Bounds from concavity in the periodic Anderson model on the dimerized chain at n = 2

Spin-½ electrons move on an infinite one-dimensional lattice with sites A and B in each cell. Each site i also has a second orbital, labelled i′. Each cell's bonds, with the far end's cell offset in brackets, are of two types:
  α (strong): A–B, with t = 1
  β (weak): B–A(1), with t = 0.8
Each site has two bonds.

  H = −Σ_bonds t T_ij + Σ_sites [U₂ d_i′ − v T_ii′],

with T_ij = Σ_σ (c†_iσ c_jσ + h.c.), n_i = n_i↑ + n_i↓ and d_i = n_i↑ n_i↓. Here U₂ = 4 and v = 1.5. There are n = 2 electrons per site, or 4 per cell, and e is the ground-state energy per site. What do energy bounds at other values of v prove about w = ⟨∂H/∂v⟩ per site, in any ground state at v = 1.5?

Bounds on e and w are rounded outwards (lower ones down, upper ones up), and a tiny safety margin can shift even round values. Gaps come from the printed numbers.

Here w = −⟨T_ii′⟩, averaged over equivalent terms. The ground state at v = 1.5 is a trial state at any other v, so e(v) ≤ e(1.5) + (v − 1.5)w. A lower bound at a larger v therefore limits w from below, and one at a smaller v from above.

Lower bounds come from Anderson's argument. In a symmetry-averaged state equivalent terms have equal means, so one cell of H − μ Σ (n_i + n_i′) has the same mean as any cluster operator h with the same total coefficient for each type of term. That mean is at least the lowest level of h over all particle numbers, or the sum of these if several clusters share h. All sites are equivalent. The coefficients are optimized on the sites A0 B0 (I) and B0 A1 (II), and then on A0 B0 A1 B1, there with T_ij and S_i·S_j allowed on further pairs (S_i the spin at i), in 8 s a point. Sites are named by position, so B1 is site B of cell 1. Upper bounds are from matrix-product states of bond dimension up to 56. The gap between the two is given relative to the energy that the upper bound gains over uncorrelated sites, filled at random so as to minimize just the on-site terms.

At v = 1.5, with sites numbered from 1 as listed, the coefficients on two sites, at μ = 0.03, round to
  h on I = −1.67(T_11′ + T_22′)/2 − T_12 + 4.44(d_1′ + d_2′)/2 − 0.03(n_1 + n_2)/2 − 0.03(n_1′ + n_2′)/2.
  h on II = −1.33(T_11′ + T_22′)/2 − 0.8 T_12 + 3.56(d_1′ + d_2′)/2 − 0.03(n_1 + n_2)/2 − 0.03(n_1′ + n_2′)/2.
With 0, 1, 2, … electrons the lowest levels are about 0.00, −1.49, −2.94, −3.324, −3.360, −2.37, −0.79, 1.69, 4.32 on I; 0.00, −1.19, −2.35, −2.661, −2.690, −1.90, −0.64, 1.34, 3.44 on II. The proved minima give e ≥ [−3.3599 − 2.6902 + 0.03 × 4]/2 ≥ −2.9651. Keeping more decimals of the minima gives −2.9650.

At v = 3, the coefficients on two sites, at μ = 0, round to
  h on I = −3.33(T_11′ + T_22′)/2 − T_12 + 4.44(d_1′ + d_2′)/2.
  h on II = −2.67(T_11′ + T_22′)/2 − 0.8 T_12 + 3.56(d_1′ + d_2′)/2.
The levels are about 0.00, −2.24, −4.39, −5.45, −6.180, −4.42, −2.11, 1.06, 4.44 on I; 0.00, −1.79, −3.52, −4.36, −4.954, −3.54, −1.69, 0.85, 3.56 on II. The proved minima give e ≥ [−6.1799 − 4.9541]/2 = −5.5670.

The table's other lower bounds, including all those on 4 sites, come from separate certificates that are not shown. Unless stated otherwise, what follows uses the better lower bound in each row.
v | lower bound, 2 sites | lower bound, 4 sites | upper bound | uncorrelated sites | gap
0 | −1.8001 | −1.2807 | – | – | –
0.375 | −1.8544 | −1.3618 | – | – | –
0.75 | −2.0518 | −1.6446 | −1.6102 | −1.1749 | 7.9%
1.125 | −2.4376 | −2.1386 | – | – | –
1.5 | −2.9650 | −2.7361 | −2.7302 | −2.4958 | 2.5%
2.25 | −4.2119 | −4.0535 | – | – | –
3 | −5.5670 | −5.4446 | −5.4437 | −5.3172 | 0.71%
4.5 | −8.4034 | −8.3188 | – | – | –
6 | −11.3128 | −11.2483 | – | – | –

The chords from v = 1.5 are:
  to 0: w ≤ (−2.7302 + 1.2807)/1.5 ≤ −0.966
  to 0.375: w ≤ (−2.7302 + 1.3618)/1.125 ≤ −1.216
  to 0.75: w ≤ (−2.7302 + 1.6446)/0.75 ≤ −1.447
  to 1.125: w ≤ (−2.7302 + 2.1386)/0.375 ≤ −1.577
  to 2.25: w ≥ (−4.0535 + 2.7302)/0.75 ≥ −1.765
  to 3: w ≥ (−5.4446 + 2.7302)/1.5 ≥ −1.810
  to 4.5: w ≥ (−8.3188 + 2.7302)/3 ≥ −1.863
  to 6: w ≥ (−11.2483 + 2.7302)/4.5 ≥ −1.893
So −1.765 ≤ w ≤ −1.577, from v = 2.25 and 1.125. The trial state has −1.680 (uncertified). With two sites the range is −1.892 to −0.904.

At v = 0.75 the best chords go to 1.125 and 0.375: w ≥ (−2.1386 + 1.6102)/0.375 ≥ −1.410 and w ≤ (−1.6102 + 1.3618)/0.375 ≤ −0.662, against −1.187 in the trial state.
At v = 3 the best chords go to 4.5 and 2.25: w ≥ (−8.3188 + 5.4437)/1.5 ≥ −1.917 and w ≤ (−5.4437 + 4.0535)/0.75 ≤ −1.853, against −1.884 in the trial state.
Thus w falls by at least 0.443 from v = 0.75 to 3. Concavity also fills in the table: e(1.875) is at least the average of −2.7361 and −4.0535, so at least −3.3948, and at most −2.7302 + 0.375 × (−1.577) ≤ −3.3215.